Quantum bond vibrations in a C₂₀H₁₄²⁻ skeleton with two six-membered rings, one seven-membered ring and one eight-membered ring

In a Su–Schrieffer–Heeger model without Coulomb terms, 22 π electrons in all, each of spin ½, move on 20 carbon atoms, bonded along 1–2–3–4–5–6–7–1, 2–14–13–12–11–3, 4–8–9–10–11, 9–20–19–18–17–16–15–10. The one-electron matrix h has −t on each of the 23 bonds, and each t is the coordinate of its own untruncated oscillator, with the potential (t − 1)²/κ and the quantum ω. In units of an unstrained bond's hopping, κ = 0.4 and ω = 0.2. Enclose the ground energy E, counted from the free oscillators' zero-point energy.

Bounds are rounded outwards (lower ones down, upper ones up), and both terms of a bond's energy are rounded so as to lower it. The tables' gaps come from the printed numbers.

At t = 1, det(x + h) = x²⁰ − 23x¹⁸ + 221x¹⁶ − 1161x¹⁴ − 2x¹³ + 3655x¹² + 26x¹¹ − 7088x¹⁰ − 130x⁹ + 8349x⁸ + 314x⁷ − 5626x⁶ − 370x⁵ + 1881x⁴ + 182x³ − 211x² − 20x + 1. The occupied Hückel levels are −2.508, −2.065, −1.799, −1.692, −1.468, −1.323, −1.168, −0.974, −0.427, −0.037, 0.136, which before rounding give −26.649. A Lewis structure that doubles 1–7, 2–14, 3–11, 4–8, 5–6, 9–20, 10–15, 12–13, 16–17, at t = 1.4, gives E ≤ −9·2.4 = −21.6.

At any geometry the electrons' energy is at least −tr|X| + 2μ, with X = h − μ, and tr|X| ≤ tr(A + XA⁻¹X)/2 for every matrix A > 0. That is quadratic in the t's, so H lies above a set of softened harmonic oscillators. For μ = 0 and a diagonal A, each atom adds −A/2. A bond gains −ct², with c the mean of 1/A on its two atoms, and its ground energy is −c/(1 − κc) + (ω/2)(√(1 − κc) − 1).
A = 1.9, as in McClelland's bound, gives E ≥ −20·0.95 − 23(0.6667 + 0.0112) = −34.5917. Better, take A = 1.8 on the 14 atoms with two bonds and 2.2 on the six atoms with three bonds:
ten bonds of type 2–2: c = 5/9, 1 − κc = 7/9, energy −0.7143 − 0.0119
eight bonds of type 2–3: c = 50/99, 1 − κc = 79/99, energy −0.633 − 0.0107
five bonds of type 3–3: c = 5/11, 1 − κc = 9/11, energy −0.5556 − 0.0096
So E ≥ −(14·1.8 + 6·2.2)/2 − 10·0.7262 − 8·0.6437 − 5·0.5652 = −34.4376.

From above, relaxing the bonds to t = 1 + κp, with p the bond order, moves the levels to −3.05, −2.54, −2.24, −2.09, −1.83, −1.62, −1.45, −1.21, −0.57, −0.04, 0.14, at an elastic cost of 3.188. From the unrounded levels, that determinant gives E ≤ −29.822, and mixing in states with one phonon and one electron–hole pair gives E ≤ −29.923 (20 ms). The unrounded levels' HOMO–LUMO gap goes from 0.343 to 0.531. The tables give upper minus lower bound relative to the upper bound's gain over Hückel, here 3.274. The choice A = |X|, with μ at the Fermi level, makes the inequality exact at one geometry. At the relaxed one its diagonal is 1.55, 1.93, 1.86, 1.92, 1.56, 1.61, 1.62, 1.57, 1.92, 1.87, 1.95, 1.61, 1.69, 1.61, 1.56, 1.62, 1.60, 1.60, 1.62, 1.54. The first two rows are worked above, and each later bound is a separate certificate with a full matrix A.
A | E ≥ | gap
a number | −34.5917 | 143%
by number of bonds | −34.4376 | 138%
|X| with every t ≈ 1.23 | −30.580 | 20%
|X| at the relaxed geometry | −30.359 | 13%
optimized (60 ms) | −30.319 | 12%

At the relaxed geometry the comparison potential touches the true one and is convex, so for classical nuclei that geometry is the global minimum (to 10⁻⁶ in energy). The optimized A leaves frequencies of 0.65 to 0.90 times ω. Against the determinant it loses 0.497, 6.3% of that in the potential's minimum and 93.7% in zero-point energy, while the phonon admixture gains 0.101. Uncertified:
bonds | Hückel p | relaxed t | mean t in the lower bound
1–2 | 0.44 | 1.16 | 1.18
1–7 | 0.77 | 1.33 | 1.30
2–3, 9–20 | 0.54 | 1.22 | 1.21
2–14 | 0.62 | 1.26 | 1.24
3–4 | 0.43 | 1.17 | 1.17
3–11 | 0.56 | 1.23 | 1.22
4–5 | 0.49 | 1.18 | 1.19
4–8 | 0.65 | 1.27 | 1.26
5–6 | 0.75 | 1.32 | 1.29
6–7 | 0.52 | 1.19 | 1.20
8–9, 11–12 | 0.56 | 1.22 | 1.22
9–10 | 0.45 | 1.18 | 1.18
10–11 | 0.48 | 1.19 | 1.19
10–15 | 0.57 | 1.23 | 1.22
12–13 | 0.70 | 1.28 | 1.27
13–14 | 0.63 | 1.25 | 1.25
15–16 | 0.60 | 1.24 | 1.25
16–17, 18–19 | 0.63 | 1.25 | 1.24
17–18 | 0.58 | 1.23 | 1.24
19–20 | 0.61 | 1.25 | 1.25

one change | range of relaxed t | E ≥, relaxed A | E ≥, optimized A | E ≤ | gap
ω = 0.03 | as above | −29.903 | −29.902 | −29.839 | 2.0%
ω = 0.3 | as above | −30.627 | −30.546 | −29.965 | 18%
ω = 0.5 | as above | −31.163 | −30.973 | −30.039 | 28%
ω = 1 | as above | −32.504 | −31.942 | −30.181 | 50%
κ = 0.1 | 1.04 to 1.08 | −27.590 | −27.585 | −27.469 | 14%
κ = 0.2 | 1.08 to 1.16 | −28.520 | −28.505 | −28.288 | 13%
κ = 0.3 | 1.12 to 1.24 | −29.443 | −29.416 | −29.106 | 13%
κ = 1.2 | 1.38 to 2.06 | unstable | −37.430 | −36.467 | 9.8%
κ = 1.5 | 1.45 to 2.35 | unstable | −40.095 | −38.933 | 9.5%